Order of two Bloch levels at Γ in a square lattice with plane group p4gm

A particle in the infinite continuum has H = −∇² + V, with

V = 1.5 C₁ + 0.8 C₂
C₁ = cos x cos y
C₂ = sin 2x sin y − sin x sin 2y

Lengths are in units of a/2π and energies of (2πħ/a)²/2m, for a square of side a. Reciprocal vectors G = (h, j) have integer entries, and |G|² = h² + j².

At Bloch vector k = (0, 0), sector A is odd under (x, y) → (−x + π, y + π) and (−y + π, −x + π). Sector B is even under (x + π, −y + π), and odd under (−x + π, y + π). Bound their lowest levels, E_A and E_B, and Δ = E_B − E_A.

Bounds are rounded outwards (lower ones down, upper ones up). Percentages, and bounds on Δ for this V, come from the printed numbers.

Term by term V ≥ −(1.5×1 + 0.8×2) = −3.1, and subdividing the cell proves V ≥ v = −1.9.

Sector A has symmetrized waves of kinetic energy 1, 5, 9, …, of which six are needed.

function | kinetic energy t | mean square
f₁ = cos x + cos y | 1 | 1
f₂ = cos 2x cos y + cos x cos 2y | 5 | 1/2
f₃ = cos 3x + cos 3y | 9 | 1
f₄ = sin 3x sin y − sin x sin 3y | 10 | 1/2
f₅ = cos 3x cos 2y + cos 2x cos 3y | 13 | 1/2
f₆ = sin 4x sin 2y − sin 2x sin 4y | 20 | 1/2

C₁f₁ = (1/2) f₁ + (1/2) f₂
C₂f₁ = (1/2) f₄
Vf₁ = 0.75 f₁ + 0.75 f₂ + 0.4 f₄
C₁f₂ = (1/4) f₁ + (1/4) f₂ + (1/4) f₃ + (1/4) f₅
C₂f₂ = −(1/2) f₄ + (1/4) f₆
Vf₂ = 0.375 f₁ + 0.375 f₂ + 0.375 f₃ − 0.4 f₄ + 0.375 f₅ + 0.2 f₆

So f₁ has energy θ = 1 + 0.75 = 1.75, and squared couplings (after normalization) w₂ = 0.75²/2 = 0.28125 and w₄ = 0.4²/2 = 0.08. Orthogonal to f₁ and f₂, H ≥ t + v ≥ 9 − 1.9 = 7.1. So E = 1.654 is a lower bound if the Schur complement of H − E on f₁ and f₂ is nonnegative. Each other function lowers that by at most the product of its couplings over t + v − E, which leaves [[a, b], [b, c]], with
a = 0.096 − 0.08/6.446 ≥ 0.0835
c = 1.8605 − 0.140625/5.446 − 0.08/6.446 − 0.0703125/9.446 − 0.02/16.446 ≥ 1.8136
|b| = |0.375 + 0.08/6.446| ≤ 0.3875
As a > 0 and ac ≥ b², E_A ≥ 1.654. From above, f₁ + u f₂ has energy (1.75 + 0.75 u + 2.6875 u²)/(1 + 0.5 u²), and u = −0.2 gives E_A ≤ 1.675.

Sector B starts at t = 1, 2, 4, …, of which ten are needed.

function | t | mean square
g₁ = sin y | 1 | 1/2
g₂ = sin x cos y | 2 | 1/4
g₃ = sin 2x | 4 | 1/2
g₄ = cos 2x sin y | 5 | 1/4
g₅ = cos x sin 2y | 5 | 1/4
g₆ = sin 2x cos 2y | 8 | 1/4
g₇ = sin 3y | 9 | 1/2
g₈ = sin x cos 3y | 10 | 1/4
g₉ = cos 3x sin 2y | 13 | 1/4
g₁₀ = cos 2x sin 3y | 13 | 1/4

C₁g₁ = (1/2) g₅
C₂g₁ = −(1/2) g₂ + (1/2) g₃ − (1/2) g₆ + (1/2) g₈
Vg₁ = −0.4 g₂ + 0.4 g₃ + 0.75 g₅ − 0.4 g₆ + 0.4 g₈
C₁g₂ = (1/4) g₃ + (1/4) g₆
C₂g₂ = −(1/4) g₁ + (1/4) g₄ + (1/4) g₅ − (1/4) g₇ − (1/4) g₉ + (1/4) g₁₀
Vg₂ = −0.2 g₁ + 0.375 g₃ + 0.2 g₄ + 0.2 g₅ + 0.375 g₆ − 0.2 g₇ − 0.2 g₉ + 0.2 g₁₀

Here θ = 1, and w₂ = 0.4²/2 = 0.08, w₃ = 0.4² = 0.16, w₅ = 0.75²/2 = 0.28125, w₆ = 0.4²/2 = 0.08 and w₈ = 0.4²/2 = 0.08. Keeping g₁ and g₂, with E = 0.584 below 4 − 1.9:
a = 0.416 − 0.16/1.516 − 0.28125/2.516 − 0.08/5.516 − 0.08/7.516 ≥ 0.1735
c = 0.708 − 0.140625/1.516 − 0.04/2.516 − 0.0703125/5.516 − 0.04/6.516 − 0.04/10.516 ≥ 0.5766
|b| = |−0.2 − 0.15/1.516 − 0.075/2.516 + 0.075/5.516| ≤ 0.3152
As a > 0 and ac ≥ b², E_B ≥ 0.584. From above, g₁ + u g₂ has energy (1 − 0.4 u + u²)/(1 + 0.5 u²), and u = 0.37 gives E_B ≤ 0.926.

So far −1.091 ≤ Δ ≤ −0.728, which already puts B lower. Now let P project on a sector's n functions of least kinetic energy, listed above or not. Ritz's upper bound ignores the rest. Schur's lower bound keeps the couplings to them, but lowers V to −1.9 among them. Aronszajn's lowers W = V + 1.9 ≥ 0 to WP(PWP)⁻¹PW, and also bounds the second level, which Temple's inequality needs.

sector | n | Ritz (upper) | Schur | Aronszajn | Temple | (upper − best lower)/splitting | time
A | 1 | 1.75 | 1.55 | 1.56 | 1.52 | 20% | 3 ms
A | 3 | 1.674 | 1.655 | 1.655 | 1.640 | 2.0% | 4 ms
A | 7 | 1.659065 | 1.659049 | 1.659049 | 1.658969 | 0.0017% | 2 ms
B | 1 | 1.00 | 0.00 | 0.05 | no bound | 102% | 2 ms
B | 3 | 0.84 | 0.66 | 0.68 | 0.36 | 17% | 2 ms
B | 7 | 0.744 | 0.727 | 0.728 | 0.642 | 1.7% | 2 ms
B | 17 | 0.730454 | 0.730439 | 0.730439 | 0.730175 | 0.0016% | 3 ms

Hence −0.928626 ≤ Δ ≤ −0.928595, and B is lower. Among all the levels at this k (uncertified), E_A is band 5 and E_B is shared by bands 3 and 4.

First-order perturbation theory gives Δ = −0.75. Second order gives 1.75 − 0.28125/4 − 0.08/9 ≈ 1.671 for A, which is provably too high, by about 1.3% of |Δ|. For B it gives 1 − 0.08/1 − 0.16/3 − 0.28125/4 − 0.08/7 − 0.08/9 ≈ 0.776, which is provably too high, by about 4.9% of |Δ|.

With λV in place of V, the two unrounded second-order sums predict Δ ≈ −0.75 λ − 0.1448 λ².

λ | predicted | certified Δ
−1 | 0.605 | [0.647, 0.648]
0.25 | −0.197 | [−0.198, −0.197]
0.5 | −0.411 | [−0.417, −0.416]
1 | −0.895 | [−0.929, −0.928]
2 | −2.08 | [−2.15, −2.14]
4 | −5.32 | [−4.38, −4.37]